Two-photon Rabi model with a Stark term and a Kerr term: lowest level of a sector

A doublet (σz = ±1, σ₊ = σ₋† = |↑⟩⟨↓|) couples to an untruncated oscillator a. In units of a's quantum,
H = a†a + 0.1σz + 0.25σz a†a + 0.05a†²a² + 0.2(a² + a†²)(σ₊ + σ₋).
Enclose the lowest energy E among the states that H connects to |0,↓⟩ (no quanta).

Bounds and percentage ranges are rounded outwards (lower ends down, upper ends up). Gaps, misses and percentage errors come from the printed numbers.

a²σ₊ annihilates |0,↓⟩, and a†²σ₊ and a†²σ₋ alternately generate |0,↓⟩, |2,↑⟩, |4,↓⟩, |6,↑⟩, |8,↓⟩, …. In this chain d(n) = ⟨n|H|n⟩ and β(n) = ⟨n−1|H|n⟩², counting sites from 0.
|4j,↓⟩: d(2j) = 4j − 0.1 − 0.25(4j) + 0.05(4j)(4j−1) = 0.8j² + 2.8j − 0.1, β(2j) = 0.04(4j)(4j−1).
|4j+2,↑⟩: d(2j+1) = (4j+2) + 0.1 + 0.25(4j+2) + 0.05(4j+2)(4j+1) = 0.8j² + 5.6j + 2.7, β(2j+1) = 0.04(4j+2)(4j+1).
Thus d = −0.1, 2.7, 3.5, 9.1, 8.7, 17.1, 15.5, 26.7, … and β = 0, 0.08, 0.48, 1.2, 2.24, 3.6, 5.28, 7.28, ….

For any weight q > 0, a link can lower the energy by at most qψ(n)² + (β/q)ψ(n−1)², by a completed square. So H ≥ diag R, with R(n) = d(n) − q(n) − β(n+1)/q(n+1) and q(0) = 0. The weights q(2j) = 0.4(4j) and q(2j+1) = 1.25(4j+2) give
R(2j) = 0.8j² + 2.8j − 0.1 − 0.4(4j) − 0.032(4j+1) = 0.8j² + 1.072j − 0.132,
R(2j+1) = 0.8j² + 5.6j + 2.7 − 1.25(4j+2) − 0.1(4j+3) = 0.8j² + 0.2j − 0.1.
So R = −0.132, −0.1, 1.74, 0.9, 5.212, … and E ≥ R(0) = −0.132.

Now keep sites 0 to 3 exact. For the tail, q(2j) = 0.8(4j) and q(2j+1) = 0.8(4j+2) give
R(2j) = 0.8j² + 2.8j − 0.1 − 0.8(4j) − 0.05(4j+1) = 0.8j² − 0.6j − 0.15,
R(2j+1) = 0.8j² + 5.6j + 2.7 − 0.8(4j+2) − 0.05(4j+3) = 0.8j² + 2.2j + 0.95.
Beyond site 3, R(n) ≥ R(4) = 1.85 ≥ x = −0.1299, so there the pivots of H − x, eliminated inwards by p(n) = d(n) − x − β(n+1)/p(n+1), are at least q(n). From q(4) = 6.4, rounding down:
p(3): 9.2299 − 2.24/6.4 → 8.8799
p(2): 3.6299 − 1.2/8.8799 → 3.4947
p(1): 2.8299 − 0.48/3.4947 → 2.6925
p(0): 0.0299 − 0.08/2.6925 → 0.0001
All are positive, so E ≥ −0.1299. The state ψ = (200, −21, 4) has Σψ² = 40457 and Σdψ² = −4000 + 1190.7 + 56 = −2753.3, and the links subtract 2(4200√0.08 + 84√0.48) ≥ 2492.2, so ⟨H⟩ ≤ (−2753.3 − 2492.2)/40457 ≤ −0.1296.

The coupling lowers the level by S = d(0) − E ≈ 0.0297. Each row is a separate certificate, whose pivots keep more digits than the worked ones.
last site kept | lower (pivots) | upper (chain cut there) | gap/S | time
1 | −0.1299 | −0.1282 | 0.057 | 3 ms
2 | −0.12977 | −0.12965 | 0.0040 | 3 ms
3 | −0.1297138 | −0.1297115 | 7.7e-5 | 4 ms
4 | −0.129713197 | −0.129713109 | 3.0e-6 | 4 ms

The bound −0.132 misses by 7.7% of S, of which 51% is ⟨R⟩ − R(0) and 49% the dropped squares. Uncertified, ⟨a†a⟩ ≈ 0.0236 and ⟨σz⟩ ≈ −0.978.

Second-order perturbation theory about site 0 gives −0.1 − 0.08/2.8 ≈ −0.1285714, which is too high by 3.8% of S. Fourth order adds (0.08/2.8²)(0.08/2.8 − 0.48/3.6) ≈ −0.0010690, and the sum, −0.1296404, is too high by 0.24% to 0.25% of S. Without the odd links (rotating-wave approximation) the lowest level is the unpaired |0,↓⟩, at −0.1, which is too high by 100% of S.

With the couplings scaled by λ, new round weights, and the miss and S taken from each row's upper bound:
λ | bound from the least R | E | its miss/S
0.25 | −0.102000 | [−0.101790, −0.101789] | 12%
0.5 | −0.108000 | [−0.107211, −0.107210] | 11%
1.5 | −0.17200 | [−0.17062, −0.17061] | 2.0%
2 | −0.2600 | [−0.2375, −0.2374] | 16%
3 | −0.900 | [−0.572, −0.571] | 70%